Exactly solvable pieces for the mixed-spin (1/2, 2) Heisenberg model on the bilayer martini lattice, J = (1/2, 1/2, 1, 3/4)

Spins 1/2 (A sites) and 2 (B sites) sit on the infinite bilayer martini lattice. Its 2D cell has eight sites (A1 to A6, B1, B2), and B1(0,−1) is B1 shifted by (0,−1) cells. Each cell's 16 bonds form four symmetry classes:
class 1, J₁ = 1/2: A1–A2, A1–A4, A2–A4, A3–A5, A3–A6, A5–A6 (in a layer, making triangles)
class 2, J₂ = 1/2: A1–B1(0,−1), A2–B1(−1,0), A3–B2(−1,0), A4–B1, A5–B2, A6–B2(0,−1) (in a layer, making three-arm stars)
class 3, J₃ = 1: A1–A6, A2–A3, A4–A5 (rungs, making dimers)
class 4, J₄ = 3/4: B1–B2 (rungs, making dimers)
H = Σ J Sᵢ·Sⱼ counts each bond once, with ħ = 1. Bound the ground-state energy per site, e.

Decimal bounds are rounded outwards (lower ones down, upper ones up). Gaps and percentages come from the printed numbers.

Let cₖ be the mean of ⟨S·S⟩ over class k. The classes have 3/4, 3/4, 3/8 and 1/8 bonds per site, so e = (3/8)c₁ + (3/8)c₂ + (3/8)c₃ + (3/32)c₄. An operator inequality on a small piece, averaged over its symmetry copies, constrains c₁, c₂, c₃ and c₄ in any state. Minimizing e under such constraints gives a lower bound. A piece's sites are numbered as listed, and a sum of spins shares its letter with its quantum number.

Single bonds allow −3/4 ≤ c₁, c₃ ≤ 1/4 for spins 1/2 and 1/2, −3/2 ≤ c₂ ≤ 1 for spins 1/2 and 2 and −6 ≤ c₄ ≤ 4 for spins 2 and 2, so e ≥ −27/16, with the optimum c = (−3/4, −3/2, −3/4, −6).

Stars.
(a) On the two-arm star {A1, A6, B1(0,−1)}, K = S₂+S₃ and T = S₁+K give S₁·K = (1/2)T(T+1) − (1/2)K(K+1) − 3/8, with minimum −7/4 at (K, T) = (5/2, 2) (next −5/4 at (3/2, 1), then 3/4 at (3/2, 2)). Its bonds 1–3 (class 2) and 1–2 (class 3) give c₂ + c₃ ≥ −7/4, which the last optimum's −9/4 violates.
(b) On the two-arm star {B1, A4, B2}, K = S₂+S₃ and T = S₁+K give S₁·K = (1/2)T(T+1) − (1/2)K(K+1) − 3, with minimum −7 at (K, T) = (5/2, 1/2) (next −11/2 at (5/2, 3/2), then −9/2 at (3/2, 1/2)). Its bonds 1–2 (class 2) and 1–3 (class 4) give c₂ + c₄ ≥ −7, which the last optimum's −15/2 violates.
(c) On the three-arm star {A1, A2, A4, A6}, K = S₂+S₃+S₄ and T = S₁+K give S₁·K = (1/2)T(T+1) − (1/2)K(K+1) − 3/8, with minimum −5/4 at (K, T) = (3/2, 1) (next −3/4 at (1/2, 0), then 1/4 at (1/2, 1)). Its bonds 1–2, 1–3 (class 1) and 1–4 (class 3) give 2c₁ + c₃ ≥ −5/4, which the last optimum's −9/4 violates.
(d) On the three-arm star {A1, A2, A6, B1(0,−1)}, K = S₂+S₃+S₄ and T = S₁+K give S₁·K = (1/2)T(T+1) − (1/2)K(K+1) − 3/8, with minimum −2 at (K, T) = (3, 5/2) (next −3/2 at (2, 3/2), then −1 at (1, 1/2)). Its bonds 1–2 (class 1), 1–4 (class 2) and 1–3 (class 3) give c₁ + c₂ + c₃ ≥ −2, which the last optimum's −3 violates.
By (a), (b), (c) and (d), e = (3/32)(c₂ + c₃) + (3/32)(c₂ + c₄) + (3/32)(2c₁ + c₃) + (3/16)(c₁ + c₂ + c₃) ≥ −21/128 − 21/32 − 15/128 − 3/8 = −21/16, now at c = (−1/4, −1, −3/4, −6).

Simplices gain nothing, as c = (−1/4, −1, −3/4, −6) still satisfies the one inequality kept for these pieces: 3c₁ ≥ −3/4, from equal weights on the triangle {A1, A2, A4}.

Complete multipartite pieces gain nothing, as c = (−1/4, −1, −3/4, −6) still satisfies both inequalities kept for these pieces: 2c₁ + 2c₃ ≥ −2, from equal weights on the square {A1, A3, A2, A6} (opposite corners first); and 2c₂ + c₃ + c₄ ≥ −35/4, from equal weights on the square {A1, B2(0,−1), A6, B1(0,−1)} (opposite corners first).

Pieces with weighted inner bonds.
(e) On the tailed triangle {A1, A6, A2, A4}, K = S₃+S₄, L = S₂+K and T = S₁+L give 2S₁·L + S₃·S₄ = T(T+1) − L(L+1) + (1/2)K(K+1) − 3/2, with minimum −9/4 at (K, L, T) = (0, 1/2, 0) and (1, 3/2, 1) (next −5/4 at (1, 1/2, 0)). Its bonds 1–3, 1–4, 3–4 (class 1) and 1–2 (class 3), counted with their weights, give 5c₁ + 2c₃ ≥ −9/4, which the last optimum's −11/4 violates.
The new optimum also rests on a piece of an earlier kind.
(f) On the three-arm star {B1, A4, A1(0,1), B2}, K = S₂+S₃+S₄ and T = S₁+K give S₁·K = (1/2)T(T+1) − (1/2)K(K+1) − 3, with minimum −8 at (K, T) = (3, 1) (next −6 at (2, 0) and (3, 2), then −5 at (2, 1)). Its bonds 1–2, 1–3 (class 2) and 1–4 (class 4) give 2c₂ + c₄ ≥ −8, which the last optimum's −8 just meets.
By (a), (b), (f) and (e), e = (9/40)(c₂ + c₃) + (3/80)(c₂ + c₄) + (9/160)(2c₂ + c₄) + (3/40)(5c₁ + 2c₃) ≥ −63/160 − 21/80 − 9/20 − 27/160 = −51/40, now at c = (−3/20, −1, −3/4, −6).

Trial states give upper bounds.
Point the spins in a plane, with A1 at 0°, A2 at 120°, A3 at 300°, A4 at 240°, A5 at 60°, A6 at 180°, B1 at 60°, B2 at 240°, and turn them by 120° and 240° per cell along the two axes. Then c₁ = (1/4)cos 120°, c₂ = cos 180°, c₃ = (1/4)cos 180° and c₄ = 4cos 180°, so e ≤ −57/64 < −0.8906.
Put A2, A5, A6 and B1 down and A1, A3, A4 and B2 up, reversing with each step along the first axis. Then 4 of 6, 6 of 6, 3 of 3 and 1 of 1 bonds are antiparallel, so c = (−1/12, −1, −1/4, −4) and e ≤ −7/8 = −0.875.
On each antiparallel bond, with i up and j down, now apply exp(−2iθ SˣᵢSʸⱼ), and write s = sin θ, u = cos θ. These gates commute, and a partner of spin S shortens a site's mean spin by u^(2S). Summing 2S over a site's partners gives m = 6 (A1, A4, A5, A6) and 7 (A2, A3, B1, B2). With g = uᵐ⁻¹, a gated bond's ⟨S·S⟩ is multiplied by gᵢgⱼ + s(gᵢ + gⱼ), and any other's by u^(2S) for each partner that its ends don't share:
  c₁ = (1/12)u¹⁰ − (1/6)u¹¹ − (1/6)su⁵ − (1/6)su⁶
  c₂ = −(2/3)u¹¹ − (1/3)u¹² − (2/3)su⁵ − (4/3)su⁶
  c₃ = −(1/6)u¹⁰ − (1/12)u¹² − (1/3)su⁵ − (1/6)su⁶
  c₄ = −4u¹² − 8su⁶
At s = 0.16, c ≈ (−0.1210, −1.1607, −0.2924, −4.6078) and e ≤ −1.0222.
Or isolate the bonds {A1, A6}, {A2, A3} and {A4, A5} and the bond {B1, B2}, repeated in every cell. Rotation-averaged ground states make all other bonds vanish. So e ≤ (−3 × 3/4 − 9/2)/8 = −27/32 = −0.84375.

Each row keeps the pieces above it, except in the last column. Gaps run from the exact fractions above to the −1.0222 of the gated state, relative to its magnitude.
pieces added | inequalities kept for these pieces (the strongest for each left side) | e ≥ | gap | e ≥ from these and single bonds
single bonds | 8 | −1.6875 | 65% | −1.6875
stars | 12 | −1.3125 | 28% | −1.3125
simplices | 1 | −1.3125 | 28% | −1.5000
complete multipartite pieces | 2 | −1.3125 | 28% | −1.4532
pieces with weighted inner bonds | 7 | −1.2750 | 25% | −1.3875
The last column also rests on:
  5c₁ + 2c₂ + 2c₃ ≥ −17/4, from weights 2 (1–2, 1–3, 1–4, 1–5) and 1 (4–5) on the 5-site piece {A1, A6, B1(0,−1), A2, A4}
  for simplices, e = (3/8)c₂ + (3/8)c₃ + (3/32)c₄ + (1/8)(3c₁) ≥ −9/16 − 9/32 − 9/16 − 3/32 = −3/2
  for complete multipartite pieces, e = (3/32)c₁ + (3/16)c₂ + (9/64)(2c₁ + 2c₃) + (3/32)(2c₂ + c₃ + c₄) ≥ −9/128 − 9/32 − 9/32 − 105/128 = −93/64
  for pieces with weighted inner bonds, e = (9/40)c₂ + (9/40)c₃ + (3/32)c₄ + (3/40)(5c₁ + 2c₂ + 2c₃) ≥ −27/80 − 27/160 − 9/16 − 51/160 = −111/80
Of the inequalities kept in all rows together, twelve aren't printed above, as no bound in the table needs them.

So −1.2750 ≤ e ≤ −1.0222. The gated state leaves slack 0.2969 in (a), 1.2315 in (b), 1.0708 in (f) and 1.0602 in (e). Multiplied by 9/40, 3/80, 9/160 and 3/40, that is 26.4%, 18.3%, 23.8% and 31.5% of the gap of 0.2528. With e ≤ −1.0222, single bonds and the lettered inequalities force c₁ ≥ −0.550; c₂ ≤ −0.325; c₄ ≤ −2.903.